Forces and potentials from energy bounds for ¹Ag, ³B₂u and ¹B₂u in Li₂H₂⁶⁺ (60° rhombus, R = 1.25 bohr)

Two electrons move in the continuum around fixed nuclei: H(1), Li(1), H(2) and Li(2) go round a rhombus of side R, whose angle at H(1) is 60°, where R = 1.25. In atomic units Ĥ = h₁ + h₂ + 1/r₁₂, with h = −∇²/2 − 1/r_H(1) − 3/r_Li(1) − 1/r_H(2) − 3/r_Li(2). Energies omit the nuclear repulsion, 4·3/1.25 + 9/1.25 + 1/2.165 ≈ 17.262. The point group is D2h, with H(1) at (1.08, 0, 0), Li(1) at (0, 0.63, 0), H(2) at (−1.08, 0, 0) and Li(2) at (0, −0.63, 0). In each of the sectors ¹Ag (totally symmetric), ³B₂u (transforming like y) and ¹B₂u, the levels are E₀ ≤ E₁ ≤ …, with each multiplet counted once. What does an enclosure of E₀ prove about the exact state?

Bounds are rounded outwards (lower ones and ρ down, upper ones up), and the factor 2λ + 2c − s is rounded up. Relative widths come from the printed numbers.

Certified lower bounds on the levels of h include −9.071 (1ag), −7.855 (1b₂u), −4.355 (2ag) and −3.266 (2b₂u). Their sums bound the levels of Ĥ, as the repulsion is positive. Bazley's projection, 1/r₁₂ ≥ (Q r₁₂ Q)⁻¹ with Q spanned by the pairs of 23 orbitals, restores part of it:

sector | some low configurations without repulsion | Bazley's E₀ ≥ | Bazley's E₁ ≥
¹Ag | (1ag)² −18.142, (1b₂u)² −15.710, 1ag 2ag −13.426 | −16.926 | −14.426
³B₂u | 1ag 1b₂u −16.926, 1ag 2b₂u −12.337, 1b₂u 2ag −12.210 | −16.106 | −11.760
¹B₂u | 1ag 1b₂u −16.926, 1ag 2b₂u −12.337, 1b₂u 2ag −12.210 | −15.282 | −11.745

A normalized ψ of K correlated Gaussians has λ = ⟨Ĥ⟩ and r = (Ĥ − λ)ψ. Even with half its kinetic energy, h is certified to stay above −14.4. So with T the electrons' kinetic energy and any s > 0, Ĥ + c ≥ (T + s)/2 for c = 28.8 + s/2. Given ρ ≤ E₁ and μ ≥ ⟨r|(Ĥ + c)⁻¹|r⟩, the weighted Temple inequality bounds λ − E₀ by ε = μ(ρ + c)/(ρ − λ). Where Bazley's bound on E₀ is closer, ε is the distance to that. The part χ of ψ orthogonal to the exact state lies above ρ and has ⟨χ|Ĥ − E₀|χ⟩ ≤ ε, so ‖χ‖² ≤ b = ε/(ρ − λ) and ⟨χ|T|χ⟩ ≤ τ = 2ε + (2λ + 2c − s)b. By hydrogen's inequality ⟨χ|1/r|χ⟩ ≤ ‖χ‖‖∇χ‖, its 1/r₁₂ is at most √(bτ), and its Σ1/r over both electrons twice that. For an operator A ≥ 0, √⟨A⟩ obeys the triangle inequality, so the exact mean lies between the two values (√⟨ψ|A|ψ⟩ ± √⟨χ|A|χ⟩)², once the larger is divided by 1 − b. Each step is rounded outwards, with μ covering the rounding of λ, and each ± has one more unit in its last digit for the rounding of the root before it.

¹Ag has ρ = −14.426, s = 5 and c = 31.3. Some smaller bases give:

K | λ | μ | ε | b | τ | √(T in ψ) ± √τ | exact T
16 | −16.8657 | 0.0114 | 0.0603 | 0.0248 | 0.713 | 2.750 ± 0.846 | [3.6, 13.3]
32 | −16.86996 | 0.00141 | 0.00974 | 0.00399 | 0.115 | 2.751 ± 0.341 | [5.8, 9.6]
64 | −16.870447 | 0.000133 | 0.000919 | 0.000376 | 0.0109 | 2.751 ± 0.106 | [6.9, 8.2]

At K = 128 (52 s), λ = −16.8704934 and μ = 1.14×10⁻⁵. Rounding up, ε = 0.0000787, b = 0.0000787/2.4444934 = 3.22×10⁻⁵, τ = 2·0.0000787 + 23.86·3.22×10⁻⁵ = 0.000926 and √(bτ) = 0.000173.

A | mean in ψ | its root ± √(bound in χ) | exact mean | relative width
T | 7.56673 | 2.7508 ± 0.0306 | [7.39, 7.74] | 4.6%
1/r₁₂ | 1.14039 | 1.0679 ± 0.0133 | [1.112, 1.170] | 5.1%
Σ1/r_H(1) | 1.70027 | 1.3039 ± 0.0188 | [1.651, 1.750] | 5.8%
Σ1/r_Li(1) | 3.69618 | 1.9225 ± 0.0188 | [3.62, 3.77] | 4.1%

³B₂u has ρ = −11.76, s = 5 and c = 31.3. Some smaller bases give:

K | λ | μ | ε | b | τ | √(T in ψ) ± √τ | exact T
16 | −16.0916 | 0.00466 | 0.0144 | 0.00333 | 0.114 | 3.131 ± 0.339 | [7.7, 12.1]
32 | −16.09334 | 0.000578 | 0.00261 | 0.000603 | 0.0206 | 3.131 ± 0.145 | [8.9, 10.8]
64 | −16.093545 | 4.88×10⁻⁵ | 0.000221 | 5.10×10⁻⁵ | 0.00174 | 3.1307 ± 0.0419 | [9.54, 10.07]

At K = 128 (52 s), λ = −16.0935605 and μ = 6.17×10⁻⁶. Rounding up, ε = 0.0000279, b = 0.0000279/4.3335605 = 6.44×10⁻⁶, τ = 2·0.0000279 + 25.42·6.44×10⁻⁶ = 0.000220 and √(bτ) = 3.77×10⁻⁵.

A | mean in ψ | its root ± √(bound in χ) | exact mean | relative width
T | 9.80136 | 3.1307 ± 0.0150 | [9.70, 9.90] | 2.0%
1/r₁₂ | 0.817491 | 0.90415 ± 0.00616 | [0.806, 0.829] | 2.8%
Σ1/r_H(1) | 1.629225 | 1.27641 ± 0.00870 | [1.607, 1.652] | 2.8%
Σ1/r_Li(1) | 3.908993 | 1.97712 ± 0.00870 | [3.874, 3.944] | 1.8%

¹B₂u has ρ = −11.745, s = 5 and c = 31.3. Some smaller bases give:

K | λ | μ | ε | b | τ | √(T in ψ) ± √τ | exact T
16 | −15.1231 | 0.00958 | 0.0555 | 0.0165 | 0.563 | 2.915 ± 0.752 | [4.6, 13.7]
32 | −15.12688 | 0.00133 | 0.00770 | 0.00228 | 0.0778 | 2.915 ± 0.280 | [6.9, 10.3]
64 | −15.127363 | 0.000130 | 0.000752 | 0.000223 | 0.00761 | 2.9148 ± 0.0874 | [7.9, 9.1]

At K = 128 (52 s), λ = −15.1274082 and μ = 1.29×10⁻⁵. Rounding up, ε = 0.0000746, b = 0.0000746/3.3824082 = 2.21×10⁻⁵, τ = 2·0.0000746 + 27.35·2.21×10⁻⁵ = 0.000754 and √(bτ) = 0.000130.

A | mean in ψ | its root ± √(bound in χ) | exact mean | relative width
T | 8.49589 | 2.9148 ± 0.0276 | [8.33, 8.66] | 3.9%
1/r₁₂ | 1.66305 | 1.2896 ± 0.0116 | [1.633, 1.694] | 3.7%
Σ1/r_H(1) | 1.64731 | 1.2835 ± 0.0163 | [1.605, 1.690] | 5.2%
Σ1/r_Li(1) | 3.66529 | 1.9145 ± 0.0163 | [3.60, 3.73] | 3.5%

The total energy E is E₀ ∈ [λ − ε, λ] plus the centres' own [17.2618, 17.2619]. The virial theorem gives the force on a uniform stretch, −R dE/dR = E + ⟨T⟩:

state | E | E + ⟨T⟩ | dE/dR | the frame tends to
¹Ag | [0.3912, 0.3915] | [7.7812, 8.1315] | [−6.51, −6.22] | expand
³B₂u | [1.1682, 1.1684] | [10.8682, 11.0684] | [−8.86, −8.69] | expand
¹B₂u | [2.1343, 2.1345] | [10.4643, 10.7945] | [−8.64, −8.37] | expand

The exact means are ordered (with overlapping ones in braces) as follows.
T: ¹Ag < ¹B₂u < ³B₂u
1/r₁₂: ³B₂u < ¹Ag < ¹B₂u
Σ1/r_H(1): {¹B₂u, ³B₂u, ¹Ag}
Σ1/r_Li(1): {¹B₂u, ¹Ag} < ³B₂u